A ladder of bounds on the lowest ¹A₁′ and ³E′ levels of two electrons on three charges 1/2 (equilateral triangle, R = 2.5 bohr)

Two electrons move in the continuum around fixed point charges: X(1), X(2) and X(3) form an equilateral triangle of side R, where R = 2.5. In atomic units Ĥ = h₁ + h₂ + 1/r₁₂, with h = −∇²/2 − (1/2)/r_X(1) − (1/2)/r_X(2) − (1/2)/r_X(3). Energies omit the Coulomb energy among the centres, 3·(1/4)/2.5 = 0.3. The point group is D3h, with X(1) at (1.44, 0, 0), X(2) at (−0.72, 1.25, 0) and X(3) at (−0.72, −1.25, 0). In each of the sectors ¹A₁′ (totally symmetric) and ³E′ (transforming like x), the levels are E₀ ≤ E₁ ≤ …, with each multiplet counted once. Enclose E₀.

Bounds are rounded outwards (lower ones and ρ down, upper ones up). Percentage gaps come from the printed numbers.

The simplest bound unites the centres. With the hydrogen-like g_A = −∇²/2 − 1.5/r_A, h = (1/3)g_X(1) + (1/3)g_X(2) + (1/3)g_X(3), so dropping the repulsion and filling each g's shells gives at least −2.25 for singlets (1s²) and −1.40625 for triplets (1s 2s). The states of h below −0.054 are counted by the eigenvalues above 1 of its Birman–Schwinger kernel. Expanding that in 1518 Sturmians, with a bound on the rest, shows that eigenvalue number 31 is at most 0.929, so there are only 30: 7×a₁′ + 6×e′ + 4×a₂″ + 3×e″ + a₂′. Gaussian orbitals |i⟩ approximate those, and 2×e′ + e″ + 2×a₁′ + a₂″ more allow for correlation. Bounds on their residuals prove h ≥ Σ eᵢ|i⟩⟨i| − 0.054(1 − P), where P projects on all 39. These are the main ones used below, with their radius about the centre of charge and their e:

orbital | √⟨r²⟩ | e
1a₁′ | 2.20 | −0.5646
1e′ | 3.62 | −0.2900
2a₁′ | 6.20 | −0.1944
2e′ | 7.6 | −0.1312
3e′ | 8.7 | −0.1238
3a₁′ | 7.7 | −0.1220
4a₁′ | 12 | −0.0972
4e′ | 15 | −0.0730
5a₁′ | 13 | −0.0712
5e′ | 13 | −0.0702

¹A₁′ has 9·10/2 (a₁′⊗a₁′) + 8·9/2 (e′⊗e′) + 5·6/2 (a₂″⊗a₂″) + 4·5/2 (e″⊗e″) + 1·2/2 (a₂′⊗a₂′) = 107 configurations. ³E′ has 9·8 (a₁′⊗e′) + 8·7/2 (e′⊗e′) + 8·1 (e′⊗a₂′) + 5·4 (a₂″⊗e″) + 4·3/2 (e″⊗e″) = 134 configurations. Without repulsion a configuration has its bare energy, the sum of its e. A state with an electron outside P is only known to lie above −0.5646 − 0.054 = −0.6186, a ceiling on every bound from these orbitals. Bazley's projection restores part of the repulsion: by Cauchy–Schwarz, 1/r₁₂ is at least the operator that is (Q r₁₂ Q)⁻¹ on a set Q of configurations and 0 elsewhere, so that replacement lowers every level.

Alone in Q, a configuration is lifted by 1/⟨r₁₂⟩, which is less than its true ⟨1/r₁₂⟩, while the others stay at their bare energies. The lowest few are:

sector | configuration | bare | ⟨r₁₂⟩ | bare + 1/⟨r₁₂⟩ | ⟨1/r₁₂⟩
¹A₁′ | (1a₁′)² | −0.5646 − 0.5646 = −1.1292 | 2.839 | −0.78 | 0.459
¹A₁′ | 1a₁′ 2a₁′ | −0.5646 − 0.1944 = −0.7590 | 6.063 | −0.59 | 0.228
¹A₁′ | 1a₁′ 3a₁′ | −0.5646 − 0.1220 = −0.6866 | 7.473 | −0.55 | 0.161
¹A₁′ | 1a₁′ 4a₁′ | −0.5646 − 0.0972 = −0.6618 | 11.74 | −0.58 | 0.118
¹A₁′ | 1a₁′ 5a₁′ | −0.5646 − 0.0712 = −0.6358 | 12.01 | −0.55 | 0.0955
³E′ | 1a₁′ 1e′ | −0.5646 − 0.2900 = −0.8546 | 4.328 | −0.62 | 0.270
³E′ | 1a₁′ 2e′ | −0.5646 − 0.1312 = −0.6958 | 7.317 | −0.56 | 0.165
³E′ | 1a₁′ 3e′ | −0.5646 − 0.1238 = −0.6884 | 8.356 | −0.57 | 0.146
³E′ | 1a₁′ 4e′ | −0.5646 − 0.0730 = −0.6376 | 14.02 | −0.57 | 0.0932
³E′ | 1a₁′ 5e′ | −0.5646 − 0.0702 = −0.6348 | 12.27 | −0.55 | 0.0927

With Q made of all configurations of the lowest orbitals (12 s in all), each sector's first two levels are bounded as follows:

orbitals | size of Q in ¹A₁′ | E₀ ≥ | E₁ ≥ | size of Q in ³E′ | E₀ ≥ | E₁ ≥
1 | 1 | −0.7770 | −0.7590 | 0 | −0.8546 | −0.6958
3 | 2 | −0.7718 | −0.7590 | 1 | −0.6958 | −0.6884
4 | 3 | −0.7707 | −0.7590 | 1 | −0.6958 | −0.6884
5 | 5 | −0.7699 | −0.6866 | 2 | −0.6958 | −0.6884
9 | 10 | −0.7690 | −0.6866 | 9 | −0.6376 | −0.6348
13 | 16 | −0.7686 | −0.6618 | 14 | −0.6376 | −0.6348
18 | 30 | −0.7680 | −0.6337 | 32 | −0.6348 | −0.6342
30 | 66 | −0.7674 | ceiling | 78 | −0.6249 | ceiling
36 | 85 | −0.7640 | ceiling | 114 | −0.6234 | ceiling
39 | 107 | −0.7588 | ceiling | 134 | −0.6220 | ceiling

For a normalized ψ of K symmetrized correlated Gaussians, λ = ⟨Ĥ⟩ is an upper bound and r = (Ĥ − λ)ψ is the residual. If λ < ρ ≤ E₁, then (Ĥ − E₀)(Ĥ − ρ) ≥ 0, which gives Temple's E₀ ≥ λ − ‖r‖²/(ρ − λ). Even with half its kinetic energy, h is certified to stay above −0.76. So with T the electrons' kinetic energy and any s > 0, Ĥ + c ≥ (T + s)/2 for c = 1.52 + s/2. Dividing the product by Ĥ + c discounts the residual's short wavelengths, and gives the weighted bound E₀ ≥ λ − μ(ρ + c)/(ρ − λ) for a certified μ ≥ 2⟨r|(T + s)⁻¹|r⟩. Both norms are rounded up far enough to cover the rounding of λ.

¹A₁′ has ρ = −0.619, s = 0.5 and c = 1.77:

K | λ | ‖r‖² | μ | Temple's bound | weighted bound | seconds
2 | −0.738 | 0.0938 | 0.0340 | −1.527 | −1.067 | 0.08
4 | −0.7484 | 0.0480 | 0.00673 | −1.120 | −0.8083 | 0.2
8 | −0.75101 | 0.0239 | 0.00106 | −0.933 | −0.76026 | 0.5
16 | −0.75139 | 0.00976 | 0.000161 | −0.8252 | −0.75279 | 1.1
32 | −0.751450 | 0.00442 | 1.51×10⁻⁵ | −0.7849 | −0.751582 | 2.9
64 | −0.75145515 | 0.00176 | 1.07×10⁻⁶ | −0.7648 | −0.75146445 | 9.5
128 | −0.75145550 | 0.000636 | 1.17×10⁻⁷ | −0.75626 | −0.75145652 | 27

In the last row ρ − λ = 0.13245550, so the weighted bound subtracts 1.17×10⁻⁷·1.151/0.13245550 ≤ 0.00000102.

³E′ has ρ = −0.619, s = 0.5 and c = 1.77:

K | λ | ‖r‖² | μ | Temple's bound | weighted bound | seconds
4 | −0.6141 | 0.0487 | 0.0115 | no bound | no bound | 0.1
8 | −0.6186 | 0.0309 | 0.00339 | no bound | no bound | 0.2
16 | −0.6201 | 0.0158 | 0.000636 | −15.0 | −1.2856 | 0.7
32 | −0.6204 | 0.00660 | 0.000111 | −5.34 | −0.7117 | 1.9
64 | −0.6204 | 0.00333 | 1.79×10⁻⁵ | −3.00 | −0.6352 | 6.3
128 | −0.62047 | 0.00143 | 2.62×10⁻⁶ | −1.594 | −0.62253 | 23
256 | −0.620476 | 0.000645 | 5.82×10⁻⁷ | −1.058 | −0.620930 | 76

In the last row ρ − λ = 0.001476, so the weighted bound subtracts 5.82×10⁻⁷·1.151/0.001476 ≤ 0.000454.

Here are the lower bounds together. In brackets is each one's gap to the best upper bound, relative to the ionization energy (the ion's ground energy, from a separate trial function, less this level's upper bound: −0.564 + 0.751 = 0.187 for ¹A₁′, −0.564 + 0.620 = 0.056 for ³E′).

method | ¹A₁′ | ³E′
united centres | −2.25 (801%) | −1.407 (1405%)
bare | −1.1292 (202%) | −0.8546 (418%)
Bazley, one configuration | −0.7770 (14%) | −0.6958 (135%)
Bazley, 39 orbitals | −0.7588 (3.9%) | −0.6220 (2.7%)
Temple | −0.75626 (2.6%) | −1.058 (781%)
weighted | −0.75145652 (0.00055%) | −0.620930 (0.81%)
E₀ ∈ | [−0.75145652, −0.75145550] | [−0.620930, −0.620476]

³E′ − ¹A₁′ is in [0.13052550, 0.13098052], and the first row whose bound on ³E′ proves that order is "Bazley, one configuration". Adding 0.3 for the centres puts ¹A₁′ below −0.451, at least 0.201 below separated centres with one 1s electron on a charge 1/2 and one 1s electron on another charge 1/2 (−1/8 − 1/8 = −0.25), which is not the only way to break up. Adding 0.3 for the centres puts ³E′ below −0.320, at least 0.070 below separated centres with one 1s electron on a charge 1/2 and one 1s electron on another charge 1/2. The lowest triplet is ³E′, as the same methods give at least −0.6186 in every other sector. The last trial functions have these means, which are not bounds (Σ runs over the electrons, and equivalent centres are averaged):

state | kinetic energy | r₁₂ | 1/r₁₂ | Σ1/r_X(1)
¹A₁′ | 0.367 | 3.99 | 0.308 | 0.951
³E′ | 0.361 | 6.32 | 0.190 | 0.781